Anharmonic zero-point energy of bromofluorophosphine

In dimensionless normal coordinates q ∈ ℝ⁶, without rotational and Coriolis terms, model bromofluorophosphine (SMILES FPBr) by H = Σωᵢ(pᵢ² + qᵢ²)/2 + V₃ + V₄ + 1.5Σqᵢ⁶, with pᵢ = −i∂ᵢ. In cm⁻¹, ω₁ = 2336 (P–H stretch), ω₂ = 971 (bend), ω₃ = 835 (bend), ω₄ = 811 (P–F stretch), ω₅ = 402 (P–Br stretch) and ω₆ = 216 (bend), and

V₃ = −230q₁³ + 119q₁q₂² − 61q₁q₂q₄ + 187q₁q₃² + 82q₁q₃q₄ − 27(q₂³ + q₃²q₅) − 24q₂²q₄ − 16q₃³ + 25q₃q₄² − 44q₄³ − 26q₄q₅q₆ + 15q₄q₆² − 15q₅³,
V₄ = 29q₁⁴ − 72q₁²q₂² − 91q₁²q₃² − 40q₁²q₃q₄ − 5.8q₁²q₄² + 5q₂⁴ + 9.5q₂²q₃² + 0.72q₂²q₄² − 0.64q₂²q₅² − 2.9q₂²q₆² + 9.7q₃⁴ + 3.8q₃²q₄² + 0.8q₃²q₅² − 0.83q₃²q₆² + 3.2q₄⁴ − 3.6q₄²q₅² − 4.9q₄²q₆² + 0.67q₅⁴ + 1.4q₅²q₆² + 0.56q₆⁴.

These are the leading terms, rounded, of a fit to B3LYP/def2-TZVPP gradients, and the sextic wall is added by hand. Bound the lowest eigenvalue E. All claims are about this model, not about experiment.

Bounds, including any figure marked "at least", are rounded outwards (lower ones down, upper ones up), and the threshold for t is rounded up. Widths and percentages come from the printed numbers.

The wall is needed. Without it, the potential along q = t(1, 1, 0, 0, 0, 0) is 1653.5t² − 138t³ − 38t⁴, negative beyond t = 5.03, so a wave packet moved out there has arbitrarily low energy.

The harmonic ground state has energy 2785.5, plus ¾(29 + 5 + 9.7 + 3.2 + 0.67 + 0.56) + ¼(−72 − 91 − 5.8 + 9.5 + 0.72 − 0.64 − 2.9 + 3.8 + 0.8 − 0.83 − 3.6 − 4.9 + 1.4) = −5.265 from V₄ and 16.875 from the wall. So E ≤ 2797.11. At second order, V₃'s mean slopes lower this by 192²/4672 + 40.5²/1942 + 11.5²/1670 + 70.5²/1622 + 36²/804 = 13.4904, and its three-quantum states by 10.3046 (5.6614 from q₁³). The result, 2773.3150, is no bound.

For polynomials Wᵢ(q), ‖(∂ᵢ + Wᵢ)ψ‖² ≥ 0 says that pᵢ² ≥ ∂ᵢWᵢ − Wᵢ². So E ≥ L if the potential plus Σωᵢ(∂ᵢWᵢ − Wᵢ²)/2 − L is a sum of squares. A semidefinite program finds W and a Gram matrix of size 84, which are then made exact and checked. The slack is the distance from L to the best upper bound, 2773.22, relative to the 23.9 by which the harmonic state lies above that.

terms in Wᵢ | coefficients | L | slack | time
linear | 42 | 1734.0 | 4350% | 3.7 s
linear, and qᵢ², qᵢ³ | 54 | 2418.6 | 1480% | 2.8 s
any quadratic (without qᵢ³) | 168 | 2182.7 | 2470% | 3.9 s
cubic in qᵢ and one other mode | 204 | 2725.0 | 202% | 3.8 s
any cubic | 504 | 2764.6 | 36% | 19 s

Ritz's method gives E ≤ 2783.36 with up to 2 quanta (28 states), 2773.38 with up to 4 quanta (210 states), 2773.25 with up to 6 quanta (924 states) and 2773.22 with up to 10 quanta (8008 states).

The last certificate's largest terms are

W₁ ≈ 0.989q₁ − 0.097q₁² − 0.065 + 0.038q₃²
W₂ ≈ q₂ + 0.064q₁q₂ − 0.041q₁²q₂ − 0.028
W₃ ≈ 0.989q₃ + 0.116q₁q₃ − 0.047q₁²q₃ + 0.034q₁q₄
W₄ ≈ 1.003q₄ − 0.061 − 0.053q₄² + 0.021q₃q₄
W₅ ≈ 1.008q₅ − 0.061 − 0.035q₅² − 0.02q₄q₆
W₆ ≈ 1.017q₆ + 0.023q₄q₆ + 0.021q₆³ − 0.015q₄q₅

To first order, −230q₁³ calls for 3·(−230)/7008 = −0.098 as the coefficient of q₁² in W₁; the optimum has −0.097. The dual program is a relaxation: it minimizes the energy over moments of q that obey just these inequalities. The next table gives the fall in L when one Wᵢ alone is kept linear, and uncertified moments for linear W / cubic W / the best Ritz state.

mode | loss | ⟨q⟩ | ⟨q²⟩ | ⟨q⁴⟩
1 (2336) | 310 | −0.135 / 0.085 / 0.082 | 0.978 / 0.531 / 0.525 | 15.93 / 0.82 / 0.84
2 (971) | 15 | 0.044 / 0.043 / 0.042 | 0.901 / 0.509 / 0.504 | 13.47 / 0.79 / 0.76
3 (835) | 9.9 | 0.099 / 0.015 / 0.015 | 1.222 / 0.503 / 0.498 | 20.11 / 0.77 / 0.74
4 (811) | 25 | 0.102 / 0.086 / 0.083 | 0.949 / 0.509 / 0.503 | 6.57 / 0.78 / 0.76
5 (402) | 6.3 | 0.082 / 0.085 / 0.081 | 0.558 / 0.500 / 0.493 | 1.67 / 0.75 / 0.72
6 (216) | 1.7 | 0.019 / 0.001 / 0.001 | 0.527 / 0.482 / 0.474 | 1.50 / 0.70 / 0.65

Of the first row's slack, the second row (one-mode terms) removes 66%, and the fourth (those and pairs of modes) 95%. For this model of bromofluorophosphine, 2764.6 ≤ E ≤ 2773.22, a width of 0.31% of E. The harmonic value 2785.5 is too high by at least 12, and the second-order one is too high by at least 0.095. With the wall raised from 1.5, the same methods give [2785, 2804] (width 19) at 4.5 and [2844, 2886] (width 42) at 15.

Gaps and ratios use the printed bounds unless stated. Intermediate decimals and uncertified values are each rounded from full precision. The final lower bound is the row 'any cubic', and needs its whole certificate, not just the terms printed.